A moment hierarchy for spins 1 on a closed ladder of 6 rungs with crossed diagonals

All 12 sites have spin s = 1. H = Σ J Sᵢ·Sⱼ over 30 bonds:
J = 1 on the path 1–2–…–12, 1–6, 1–7, 1–8, 1–12, 2–7, 2–8, 2–9, 3–8, 3–9, 3–10, 4–9, 4–10, 4–11, 5–10, 5–11, 5–12, 6–11, 6–12, 7–12
It has 531,441 states and 768 site symmetries. Enclose its ground-state energy E₀.

Bounds are rounded outwards (lower ones down, upper ones up). Gaps and percentages come from the printed bounds.

Luttinger–Tisza. The matrix J has det(x − J) = (x + 3)(x + 1)⁸(x − 3)²(x − 5). Its lowest eigenvalue is −3, so J + μ ⪰ 0 for μ = 3. Then H + ½Σ μSᵢ² is a sum of squares, and E₀ ≥ −½Σ μ s(s+1) = −½(12×3×2) ≥ −36.000. With s² instead, unentangled states have ⟨H⟩ ≥ −18.000.

Or split H into solvable pieces and their symmetry images, and add up the minima. S(A) sums the spins on the sites A:
  0.25 S(1,7)·S(2,6,8,12) ≥ −0.25×2×(4 + 1) = −2.5 [6 images]
  0.25 S(1,2,7,8)² ≥ 0 [6 images]
Pairs in several pieces get their full J: 0.5 + 2×0.25 = 1 on 1–2; 2×0.5 = 1 on 1–7 (and pairs equivalent by symmetry). Subtract the squares' s(s+1) terms, 6×2 = 12. So E₀ ≥ −6×2.5 − 12 = −27. Luttinger–Tisza's optimum would make 0.25 S(1,7)·S(2,6,8,12) ≈ −4.0, below its minimum.

From above, couple spins of sizes a and b to c (a ⊗ b → c), step by step. In a coupled state Sᵢ acts as gᵢS(A) (projection theorem), with g = 1 at first. Joining A to B adds the energy K times the product S(A)·S(B), where K = Σ J gᵢgⱼ over the bonds between them:
  Align S(1,5,7,11) to 4: g = 1/4, inner bonds 2×1×1 = 2.
  Align S(2,4,8,10) to 4: g = 1/4, inner bonds 2×1×1 = 2.
  Align S(3,9) to 2: g = 1/2, inner bonds 1×1 = 1.
  Align S(6,12) to 2: g = 1/2, inner bonds 1×1 = 1.
  S(1,5,7,11) with S(6,12), 4 ⊗ 2 → 2: product (6 − 20 − 6)/2 = −10, K = 8×1×(1/4)×(1/2) = 1, energy −10; g scales by (20 − 10)/6 = 5/3 and −2/3.
  S(1,5,6,7,11,12) with S(3,9), 2 ⊗ 2 → 4: product (20 − 6 − 6)/2 = 4, K = 0, energy 0; g scales by 1/2 and 1/2.
  S(1,3,5,6,7,9,11,12) with S(2,4,8,10), 4 ⊗ 4 → 0: product (0 − 20 − 20)/2 = −20, K = 8×1×(5/24)×(1/4) + 8×1×(1/4)×(1/4) = 11/12, energy −55/3.
So E₀ ≤ 2×2 + 2×1 − 10 − 55/3 = −67/3, with S = 0.

Matrix-product states of spin 0 keeping 10 and 19 multiplets (0.6 s) certify E₀ ≤ −23.1641 and −23.1646. From below, minimize ⟨H⟩ over moments that obey ⟨O†O⟩ ≥ 0 for O in a growing span of operators, and two commutator conditions that any ground state meets. Quadratics are Sᵢ·Sⱼ, Sᵢ×Sⱼ and the symmetric traceless tensors SᵢᵃSⱼᵇ (also with i = j). Gaps are relative to the best trial energy, −23.1646:
  the identity and the 12 spins, which is Luttinger–Tisza with the best μ (4 moments, <0.1 s): E₀ ≥ −36.000, gap 55%
  + quadratics on the 30 bonds (33 moments, <0.1 s): E₀ ≥ −23.507, gap 1.5%
  + quadratics on 54 pairs within distance 2 (45 moments, 0.1 s): E₀ ≥ −23.259, gap 0.41%
  + quadratics on all 66 pairs (46 moments, 0.1 s): E₀ ≥ −23.243, gap 0.34%
  + ⟨[H, Sᵢ·Sⱼ×Sₖ]⟩ = 0 (46 moments, <0.1 s): no gain at this precision
  + ⟨[O†, [H, O]]⟩ ≥ 0 (46 moments, 0.3 s): E₀ ≥ −23.210, gap 0.20%
  + Sᵢ(Sⱼ·Sₖ) and Sᵢ·Sⱼ×Sₖ on connected sites (194 moments, 0.8 s): E₀ ≥ −23.1678, gap 0.014%
So −1.93065 ≤ E₀/12 ≤ −1.93038. Entanglement gains at least −18 + 23.1646 = 5.1646, and the enclosure's width, 0.0032, is 0.062% of that.

The quadratics gain 12.757 in reaching −23.243. That bound falls to −24.075 (7% of the gain lost) without Sᵢ·Sⱼ, falls to −27.700 (35% of the gain lost) without Sᵢ×Sⱼ and falls to −23.256 (under 1% of the gain lost) without the tensors.

Uncertified mean ⟨Sᵢ·Sⱼ⟩ in the last relaxation (trial state in brackets):
  distance 1: −1.215 (−1.215) on 24 pairs like 1–2, 1.000 (1.000) on 6 pairs like 1–7
  distance 2: 0.925 (0.926) on 24 pairs like 1–3
  distance 3: −0.920 (−0.922) on 12 pairs like 1–4
The pieces' gap of 17% arises as the trial state's unrounded correlations give 0.25 S(1,7)·S(2,6,8,12) ≈ −2.43 against −2.5 and 0.25 S(1,2,7,8)² ≈ 0.57 against 0.

With ⟨H⟩ at most the trial energy, quadratics and commutators certify that in any ground state ⟨Sᵢ·Sⱼ⟩, averaged over the 6 pairs like 1–7, is in [0.986, 1], out of [−2, 1]. Likewise S(S+1) ≤ 0.2, so the total spin is 0.